12 repelling beads joined by 18 springs

Classical beads a to l move in three dimensions. Each of the springs ab, ai, aj, al, bc, cd, ck, de, dj, dk, ef, fg, fl, gh, gk, gl, hi, ij has the energy r²/2, and each of the 66 pairs of beads adds 1/r, r being their distance. Springs can cross. Enclose the lowest energy E₀.

Bounds are rounded outwards (lower ones down, upper ones up), the best c down, and energies in other dimensions up. Unless stated otherwise, gaps come from the printed bounds, and shares of the gap are rounded so that they add up.

For any w > 0, 1/r ≥ m(w) − wr²/2 with m = (3/2)w^(1/3), and equality at w = 1/r³. Giving each pair a weight w leaves Σ m(w) plus a quadratic form in the positions, with the matrix Ω = L − L(w), where L is the springs' graph Laplacian and L(w) that of the weights. So Ω ⪰ 0 proves E₀ ≥ Σ m(w).

Equal weights. The degrees are 4, 2, 3, 4, 2, 3, 4, 2, 3, 3, 3, 3, and det(λ − L) = λ(λ − 1)²(λ − 4)³(λ² − 7λ + 9)²(λ² − 8λ + 13). Its lowest nonzero root, 1, must cover the eigenvalue 12w of L(w), so w = 0.08333 (rounded down) and E₀ ≥ 43.24.

Paths. There are 18, 30, 18 pairs at graph distances D = 1, 2, 3. Try w = c/D³. By Cauchy–Schwarz a pair's r² is at most D times the sum of r² along a shortest path, so it loads each spring there by c/D², shared equally among such paths. The loads, divided by c, are
al dj gk: 1 + 5/4 + (9/2)/9 = 2.75
ab de gh: 1 + 4/4 + (23/6)/9 = 2.4259
bc ef hi: 1 + 3/4 + (17/6)/9 = 2.0648
ai aj cd dk fg gl: 1 + 3/4 + 2/9 = 1.9722
ck fl ij: 1 + 2/4 + (17/6)/9 = 1.8148
Loads up to 1 keep Ω ⪰ 0, so c ≈ 0.3636. The unrounded c gives m ≈ 1.0706, 0.5353, 0.3569 and E₀ ≥ 41.75. Testing Ω directly allows c = 0.5369, for 47.54.

Free weights. E is convex in the Gram matrix of the beads, so its minimum in 11 dimensions is easy to find, and its unrounded distances give the best w, here rounded down.
pairs | D | r | w | m | r in 3D
ab de gh | 1 | 1.478 | 0.309 | 1.0141 | 1.45–1.55
ai cd fg | 1 | 1.253 | 0.508 | 1.1969 | 1.05–1.29
aj dk gl | 1 | 1.177 | 0.614 | 1.2749 | 0.98–1.24
al dj gk | 1 | 1.604 | 0.242 | 0.9348 | 1.61–1.74
bc ef hi | 1 | 1.342 | 0.413 | 1.1171 | 1.28–1.41
ck fl ij | 1 | 1.254 | 0.507 | 1.1961 | 1.20–1.46
ac df gi | 2 | 2.152 | 0.1 | 0.6962 | 2.07–2.31
ad ag dg | 2 | 2.102 | 0.107 | 0.7121 | 1.97–2.20
af cg di | 2 | 2.580 | 0.0582 | 0.5813 | 2.64–2.79
ah bd eg | 2 | 2.106 | 0.107 | 0.7121 | 1.89–2.25
bi ce fh | 2 | 2.497 | 0.0642 | 0.6006 | 2.48–2.59
bj ek hl | 2 | 1.933 | 0.138 | 0.7751 | 1.54–1.95
bk el hj | 2 | 2.214 | 0.0921 | 0.6774 | 2.03–2.49
bl ej hk | 2 | 2.604 | 0.0566 | 0.5759 | 2.62–2.90
cj fk il | 2 | 2.086 | 0.11 | 0.7187 | 1.74–2.26
jk jl kl | 2 | 2.192 | 0.0949 | 0.6842 | 1.77–2.41
ae bg dh | 3 | 2.901 | 0.0409 | 0.5168 | 2.95–3.15
ak dl gj | 3 | 2.294 | 0.0828 | 0.6538 | 1.98–2.48
be bh eh | 3 | 3.259 | 0.0288 | 0.4598 | 3.11–3.51
bf ch ei | 3 | 3.320 | 0.0273 | 0.4517 | 3.42–3.61
cf ci fi | 3 | 2.905 | 0.0407 | 0.5160 | 2.94–3.10
cl fj ik | 3 | 2.706 | 0.0504 | 0.5541 | 2.66–2.94
Ω has the diagonal 1.724, 0.694, 1.081, 1.724, 0.694, 1.081, 1.724, 0.694, 1.081, 0.917, 0.917, 0.917, and exact elimination finds only the positive pivots 1.72, 0.417, 0.358, 1.41, 0.385, 0.217, 0.854, 0.03, 0.01, 0.002, 0.002. So E₀ ≥ 49.85. Weights of 14 digits (0.01 s) give 49.88, and with the best of 150 descents in 3D,
49.88 ≤ E₀ ≤ 50.38.

Relative to the upper bound, the gap is 14% with equal weights, 17% with paths, 5.6% with the best c and 0.99% with free weights. The relaxed optimum spans 4 dimensions (numerically), with Σx² = 11.3, 11.3, 2.87, 2.87 along its principal axes. The trial has Σx² = 12.9, 12.4, 3.98. Of the gap, from unrounded values, 26.8% is the quadratic form Ω, and the tangents lose 73.2%, led by the rows of aj (14.1%), jk (8.3%) and bj (7.6%). The best energies found in 1D (70.62) and in 2D (51.84) obey the same bound.